Certified correlations of the spin-(1, 5/2) Heisenberg chain

Each cell n ∈ ℤ has spins aₙ and bₙ of lengths 1 and 5/2 (ħ = 1), and

H = Σₙ [aₙ·bₙ + bₙ·aₙ₊₁].

Bound the mean of O = (aₙ·bₙ)², averaged over n, in every ground state, and then other correlations.

Bounds are rounded outwards (lower ones down, upper ones up). Widths come from the printed bounds.

The spectrum of O runs from 1 to 12.25. A matrix-product state of bond dimension χ = 48 has energy at most U = −5.9132 per cell. A ground state of H is a trial state for H + tΣₙO, so if that operator's energy is at least L(t), then t⟨O⟩ ≥ L(t) − U.

For t = 0.25, that operator is the sum of the translates of

K = a₂·b₂ + b₁·a₂ + 0.25 (a₂·b₂)².

For total spin 4, with b₁ + a₂ of length 3/2, 5/2 or 7/2, the matrix is [[−157/48, 37√42/168, 5√77/42], [37√42/168, 5/4, 5√66/24], [5√77/42, 5√66/24, 139/48]]. The lowest sectors of K begin at −2.770 for total spin 2, −3.309 for 3 and −3.732 for 4. So ⟨O⟩ ≥ (−3.732 + 5.9132)/0.25 ≥ 8.724.

For t = −0.25, take

K = a₂·b₂ + b₁·a₂ − 0.25 (a₂·b₂)².

For total spin 4, with b₁ + a₂ of length 3/2, 5/2 or 7/2, the matrix is [[−323/48, 25√42/56, −5√77/42], [25√42/56, −83/28, 15√66/56], [−5√77/42, 15√66/56, 275/336]]. The lowest sectors of K begin at −6.142 for total spin 2, −7.401 for 3 and −8.712 for 4. So ⟨O⟩ ≤ (−8.712 + 5.9132)/(−0.25) ≤ 11.196.

Averaged over translations, any state's density matrix on the consecutive sites a₁, b₁, a₂, b₂, a₃, b₃ (written a₁…b₃) has equal marginals on its first and last four spins. Minimizing the energy over all such matrices, at round values of t picked with hindsight from the optimization below, gives:

t | L(t) | ⟨O⟩
−0.2 | −8.0515 | ≤ 10.692
−0.1 | −6.9667 | ≤ 10.535
−0.05 | −6.4406 | ≤ 10.548
0.02 | −5.72766 | ≥ 9.277
0.05 | −5.4324 | ≥ 9.616
0.1 | −4.9564 | ≥ 9.568

With t optimized for each side (in places only coarsely), and shown rounded, the interval closes as follows. Each row rests on separate certificates, which are not printed. Widths are fractions of the operator's spectral range.

best cluster tried of each length, by L(0) | L(0) | best t found (lower, upper) | ⟨O⟩ | width | time
b₁a₂b₂ | −6.00001 | 0.1363, −0.2438 | 9.037 to 11.192 | 19% | 0.2 s
a₁…b₂ | −6.00001 | 0.1365, −0.223 | 9.046 to 11.123 | 18% | 0.1 s
b₁…b₃ | −5.955 | 0.0976, −0.1328 | 9.423 to 10.733 | 12% | 0.4 s
a₁…b₃ | −5.929 | 0.0623, −0.0735 | 9.629 to 10.518 | 7.9% | 3 s

Without any U, a₁…b₃ allows 1 to 12.25; with U = −4.99999 (χ = 1), 5.750 to 12.220; with U = −5.843 (χ = 2), 8.934 to 11.042; with U = −5.9099 (χ = 4), 9.579 to 10.560.

The same method bounds other means. The last two columns, from the density matrix that gives L(0) and from the trial state, are uncertified.

operator | spectral range | proved on a₁…b₃ | width | at L(0) | trial state
aₙ·bₙ | 6 | −3.079 to −2.834 | 4.1% | −2.964 | −2.957
(aₙ·bₙ)² | 11.25 | 9.629 to 10.518 | 7.9% | 10.092 | 10.064
aₙ·aₙ₊₁ | 3 | 0.836 to 0.938 | 3.4% | 0.893 | 0.861
bₙ·bₙ₊₁ | 15 | 5.828 to 6.093 | 1.8% | 5.976 | 5.892
aₙ·bₙ₊₁ | 6 | −2.367 to −1.964 | 6.7% | −2.191 | −2.044
aₙ·aₙ₊₂ | 3 | 0.606 to 0.938 | 11% | 0.893 | 0.700
bₙ·bₙ₊₂ | 15 | 5.341 to 6.093 | 5.0% | 5.976 | 5.460

These averages over n have consequences. The spins aₙ and bₙ are entangled for at least some n, as −2.834 < −2.5, the limit for separable states.